The lowest energy per electron in the pair-hopping model on a two-dimensional net with four-rings, hexagons and three sites per cell

Spin-½ electrons move on an infinite two-dimensional lattice with sites A, B and C in each cell. Each cell's bonds, with the far end's cell offset in brackets, are of two types:
  α: A–B, A–C, A–B(1,0), A–C(1,0)
  β: A–A(1,1)
Coordination numbers are 6 for A, and 2 for B and C.

  H = Σ_bonds [−t T_ij − W P_ij] + Σ_sites U d_i,

with T_ij = Σ_σ (c†_iσ c_jσ + h.c.), n_i = n_i↑ + n_i↓, d_i = n_i↑ n_i↓ and P_ij = c†_i↑ c†_i↓ c_j↓ c_j↑ + h.c. Here t = 1, W = −2 and U = −2. What is the least x = x_c for which H + xN ≥ 0 at every electron number N? Then −x_c is the infimum of the energy per electron.

Bounds are rounded outwards (lower ones down, upper ones up), and Lanczos's values of Δ up; a tiny safety margin can shift even round values. Percentages come from the printed bounds.

A lower bound on x_c. A pair of energy Δ shows that x_c ≥ −Δ/2. At wave vector k the one-electron levels solve ε³ + (2 cos(k₁ + k₂))ε² − (4 + 4 cos k₁)ε = 0. Apply 2 c†_A↑ c†_A↓ − c†_B↑ c†_B↓ − c†_C↑ c†_C↓, summed over the cells R with phase exp(ik·R) at k = (0, π), to the empty lattice. Lanczos's recursion from this state has the diagonal elements −10, 0, 32/37, ≈−0.96073, ≈0.19654 and squared couplings 4/3, 74/3, 5007/1369, ≈9.9219. Numbers marked ≈ are rounded from exact fractions, which the later steps use. Two vectors give Δ = −5 − √(25 + 4/3) ≤ −10.1316, and further ones −10.1680, −10.1698 and −10.1700.
A larger basis has every configuration, up to translation, that H reaches in a few steps from a pair within one site. With 97 of them, the lowest Δ is about −6.971 at k = (0, 0), −8.106 at (0, π/2), −10.170 at (0, π), −6.017 at (2π/3, −2π/3), −7.259 at (π, 0), −5.625 at (π, π/2) and −5.580 at (π, π). At k = (0, π) the proved bounds are:
steps | configurations | x_c is at least
1 | 13 | 5.0719
2 | 43 | 5.0842
3 | 97 | 5.0849
4 | 169 | 5.0850
Going on to 799 configurations adds nothing at this precision.
One electron at k = (0, 0) has energy at most −4.0000, so x_c ≥ 4, which is no better.

An upper bound. Spread the terms of one cell of H + xN over equivalent places in a cluster operator h, or in several (I, II, …). The whole is then a positive sum of symmetric copies of these, so if the empty state is lowest in each, it is an exact ground state. The table has the least x for which this was proved, with each type of term's total shared equally and with the shares optimized. In equal sharing, each of several clusters counts once for every symmetric copy that it has per cell. The equivalent sites are B ~ C. Sites are named by position, so B10 is site B of cell (1,0).
row | sites | bonds | equal weights | optimized | excess over 5.085 | seconds
(a) | A00 B00; A00 A11 | 1α; 1β | 7.001 | 5.258 | 3.4% | <0.1
(b) | A00 B00 A11 | 1α 1β | 6.029 | 5.226 | 2.8% | <0.1
(c) | A00 B00 C00 A11 | 2α 1β | 5.983 | 5.183 | 1.9% | <0.1
(d) | A00 A01 A11 B11 | 2α 1β | 5.547 | 5.151 | 1.3% | <0.1
(e) | A00 A01 A11 B11 C11 | 4α 1β | 5.526 | 5.133 | 0.94% | <0.1
(f) | A00 A10 B10 C10 A11 A21 | 4α 2β | 5.849 | 5.132 | 0.92% | 0.2
(g) | A00 B00 A10 B10 C10 A11 | 5α 1β | 5.829 | 5.124 | 0.77% | 0.3
(h) | A00 A10 B10 C10 A11 A21 B21 | 6α 2β | 5.251 | 5.123 | 0.75% | 0.6
(i) | A00 A01 A11 B11 C11 A21 B21 | 6α 1β | 6.467 | 5.118 | 0.65% | 0.7
(j) | A00 A10 B10 C10 A11 A21 B21 C21 | 8α 2β | 5.122 | 5.122 | 0.73% | 2
(k) | A00 A01 A11 B11 C11 B21 C21 A22 | 6α 2β | 6.630 | 5.110 | 0.49% | 2

Row (a), with sites numbered from 1 as listed, has bonds α 12 in I and β 12 in II. At x = 5.26, take
  h on I = −4 T_12 + 8 P_12 − 2 d_1 − 4 d_2 + 3.259 n_1 + 10.52 n_2.
  h on II = −T_12 + 2 P_12 + 2.001(n_1 + n_2)/2.
With 1, 2, … electrons the lowest levels are all positive: about 1.49, 0.004, 12.88, 21.56 on I; 0.0005, 0.001, 2.00, 4.00 on II. So x_c ≤ 5.26. The table's 5.258 has a separate certificate, not shown, with less rounded coefficients.

Row (b) has bonds α 12, β 13. At x = 5.23, take
  h = −4 T_12 − T_13 + 8 P_12 + 2 P_13 − 3.38 d_1 + 1.38 d_3 − 4 d_2 + 4.934 n_1 + 0.296 n_3 + 10.46 n_2.
The levels are all positive: about 0.002, 0.006, 1.71, 3.60, 16.65, 25.38. So x_c ≤ 5.23. The table's 5.226 has a separate certificate.

Row (d) has bonds α 24 34, β 13. At x = 5.16, take
  h = −1.905 T_24 − 2.095 T_34 − T_13 + 4.072 P_24 + 3.928 P_34 + 2 P_13 + 1.099 d_1 − 1.62 d_2 − 1.479 d_3 − 4 d_4 + 0.437 n_1 + 1.893 n_2 + 2.83 n_3 + 10.32 n_4.
The levels are all positive: about 0.003, 0.008, 0.54, 1.01, 3.43, 5.53, 17.41, 24.96. So x_c ≤ 5.16. The table's 5.151 has a separate certificate.

Row (g) has bonds α 12 14 15 34 35, β 16. At x = 5.13, take
  h = −0.541 T_12 − 2.107(T_14 + T_15)/2 − 1.352(T_34 + T_35)/2 − T_16 + 0.568 P_12 + 3.797(P_14 + P_15)/2 + 3.635(P_34 + P_35)/2 + 2 P_16 − 2.964 d_1 − 0.272 d_3 + 1.236 d_6 − 1.043 d_2 − 2.957(d_4 + d_5)/2 + 3.716 n_1 + 1.06 n_3 + 0.354 n_6 + 1.054 n_2 + 9.206(n_4 + n_5)/2.
The levels are all positive: about 0.002, 0.005, 0.46, 0.81, 1.38, 1.96, 4.44, 6.32, 11.58, 14.69, 20.63, 24.78. So x_c ≤ 5.13. The table's 5.124 has a separate certificate.

Row (k) is best, and equal weights reach only 5.122. Result: 5.085 ≤ x_c ≤ 5.11. So no larger complex can lie more than 0.025 per electron below the best of the trial states. The upper bound comes from row (k), by a separate certificate that is not shown.